CO¹³⁺ at a bond length of 0.5, lowest π state: finding a lower bound with a short, complete proof

An electron moves around two fixed nuclei on the z axis: A, of charge 8, at z = −0.25, and B, of charge 6, at z = 0.25. Its distances are a from A and b from B. E is the lowest level with angular momentum 1 about the z axis. In atomic units, without the constant Coulomb energy between A and B,
  H = −∇²/2 + V, with V = −8/a − 6/b.
A large variational calculation gives a computed E, which guides the searches but is not used in the proofs. The task is to prove a lower bound without a basis set, and to find an upper bound.

The configurations are |a − b| ≤ 0.5 ≤ a + b. Let c = (a² + b² − 0.25)/(2ab), the cosine of the angle between the directions to A and B. The lowest state is unique and has no nodes beyond those that its symmetry forces, so it is χ times a function of a and b, where χ = x + iy. As ∇²χ = 0, ∇²(χf) = χΔf, where Δf = ∇²f + 2∇χ·∇f/χ. Then
  |∇a|² = 1, |∇b|² = 1, ∇a·∇b = c, Δa = 4/a, Δb = 4/b.

The local energy of φ = χ exp(−S) is
  W = Hφ/φ = V + ΔS/2 − |∇S|²/2.
For any state ψ of this form, integration by parts gives ⟨ψ|H − W|ψ⟩ = ∫|∇ψ − ψ∇φ/φ|²/2 ≥ 0, so E ≥ inf W (Barta's inequality). Here S must be finite inside the region. It may have cusps, but no kink across a surface, which would add a delta function to W. To be checked by hand, the proof must be short, so allow at most 25 terms in the numerator of W minus a constant, as one fraction in a and b. Limits are for ε → 0⁺. Proved bounds are rounded outwards, the window comes from the printed bounds, and its percentage is rounded up.

A beam search adds simple terms to S one at a time, within that limit, with constants sized from the variational calculation. At each step it keeps up to three forms of S, judged by their gap to the computed E and the length of the numerator, and in all it tries about 40. The steps below retrace the start of the winning form, and show in hindsight that all but the last fall short of the final bound. Each new term is compared with others that are picked afterwards, from those that do clearly worse, or from the best few of those that are too long for the search.

Start with S = αa + βb, for which
  W = 2(α − 4)/a + 2(β − 3)/b − α²/2 − β²/2 − αβc.
A search over simple configurations finds a few that bound inf W from above.
  At a = 0.2, b = 0.7 (on the axis, on the side of A), W is W₁ = −α²/2 − αβ − β²/2 + 10α + 20β/7 − 340/7.
  At a = 0.7, b = 0.2 (on the axis, on the side of B), W is W₂ = −α²/2 − αβ − β²/2 + 20α/7 + 10β − 290/7.
So inf W ≤ W₁/2 + W₂/2 = −α²/2 − αβ − β²/2 + 45α/7 + 45β/7 − 45 = −2385/98 − (7α + 7β − 45)²/98. Whatever the coefficients, that is at most −24.3.

Some candidates for a term γf, with all the coefficients optimized (computed):
  f | terms in the numerator | best γ | inf W
  ln(1.5 + a − b) | 15 | 4.7 | −19.0
  ln(0.5 + a²) | 17 | no gain (meaning under about 1% of what is left to gain)
  1/(a + b) | 28 | no gain
  ab/(a + b) | 20 | 3.7 | −19.7
  ln(0.3 + ab) | 20 | 1.2 | −20.5
  (a − b)² | 15 | −0.95 | −18.5
The winning form has f = (a − b)², for which Δf = 20 − 8a/b − 8b/a − 4c, so that S = αa + βb + γ(a − b)².
The winning form has one more term, ln(0.5 + a), which raises inf W to about −18.40 (computed). But no short proof is found beyond this step, so stop here.
This step's optimum has α ≈ 3.39, β ≈ 2.21 and γ ≈ −0.950. To leave room to round the coefficients, aim for E ≥ −18.6. The best bound proved along the way is E ≥ −18.43, with S = 19a/5 + 11b/5 − 21(a − b)²/20 − 2 ln(0.5 + a)/5, but its proof is not short enough to check by hand.

Round the coefficients to fractions one at a time, optimizing the rest again. Repeat with larger denominators, and keep the shortest proof found. With S = 17a/5 + 9b/4 − 19(a − b)²/20,
  ∂S/∂a = 17/5 − 19(a − b)/10
  ∂S/∂b = 9/4 + 19(a − b)/10
  ΔS = 68/(5a) + 9/b − 19 + 38a/(5b) + 38b/(5a) + 19c/5
Multiply W + 18.6 by D = 1600ab, which is positive, one part at a time:
  D(V + 18.6) = −9600a − 12800b + 29760ab
  DΔS/2 = −380 + 7200a + 10880b + 7600a² − 15200ab + 7600b²
  D|∇S|²/2 = 8ab(34 − 19a + 19b)² + (34 − 19a + 19b)(45 + 38a − 38b)(−1 + 4a² + 4b²) + 2ab(45 + 38a − 38b)²
    = −1530 − 437a + 437b + 6842a² + 11854ab + 6842b² + 1748a³ − 5244a²b + 5244ab² − 1748b³ − 2888a⁴ + 11552a³b − 17328a²b² + 11552ab³ − 2888b⁴
  N = D(W + 18.6) = 1150 − 1963a − 2357b + 758a² + 2706ab + 758b² − 1748a³ + 5244a²b − 5244ab² + 1748b³ + 2888a⁴ − 11552a³b + 17328a²b² − 11552ab³ + 2888b⁴
Put a = v/2 + w and b = 1/2 − v/2 + w, with 0 ≤ v ≤ 1 and w ≥ 0. Then
  2N = 1120 − 4521v − 4418w + 13313v² + 8444w² − 15048v³ + 5776v⁴
    Its terms come closest to cancelling near v = 1, w = 0.26, so try simple squares, including some that are small there, and choose among them by linear programming:
    = 80(1 − v)²(2 − 7v)² + 37(4 − 15w)² + 207(1 − 4v + 3v²)² + 7v(1 − v³) + 1 + 8v + 22w + 39v² + 119w²
In the final forms, every term is a product of squares and of factors that are nonnegative in the allowed ranges, so W ≥ −18.6 everywhere, and E ≥ −18.6.

For an upper bound, try ψ = χP exp(−S), with S = α(a + b) and P a polynomial. With the parameters optimized (computed), a constant polynomial gives −17.960.
For one more term in it, 13 candidates are tried. The best, and a few of those that do clearly worse, would give:
  (a − b)³: −18.018
  a: −18.075
  b⁴: −17.963
  ab: −17.971
  b²: −18.119
Keep b².
The other 12 are tried for the next term, and are listed in the same way:
  a²: −18.149
  a: −18.135
  (a − b)³: −18.119
Keep a².

Take S = 19(a + b)/5 and P = 1 + 4b² + a². By the variational principle E ≤ ⟨WP² + |∇P|²/2⟩/⟨P²⟩, where ⟨X⟩ is the mean of X with weight |χ|² exp(−2S). Here
  W = V + ΔS/2 − |∇S|²/2 = −2/(5a) + 8/(5b) − 361(1 + c)/25
  P² = 1 + 2a² + 8b² + a⁴ + 8a²b² + 16b⁴
  |∇P|²/2 = 2a² + 32b² + 16abc
Put a = 0.25(λ + μ) and b = 0.25(λ − μ). The volume element times |χ|² is proportional to (1 − μ²)(λ² − 1)(λ² − μ²), with μ from −1 to 1 and λ from 1 to ∞. Every integrand is then a polynomial times exp(−kλ), and the integrals Aₙ of λⁿ exp(−kλ) obey Aₙ = A₀ + nAₙ₋₁/k.
With the exact means, ⟨P²⟩ ≈ 5.38553 and ⟨WP² + |∇P|²/2⟩ ≈ −97.7290, which proves E ≤ −18.146.

Together, −18.6 ≤ E ≤ −18.146, a window of 0.454. The continuum for this symmetry starts at 0, so the state is bound, and the window is at most 2.6% of its binding energy.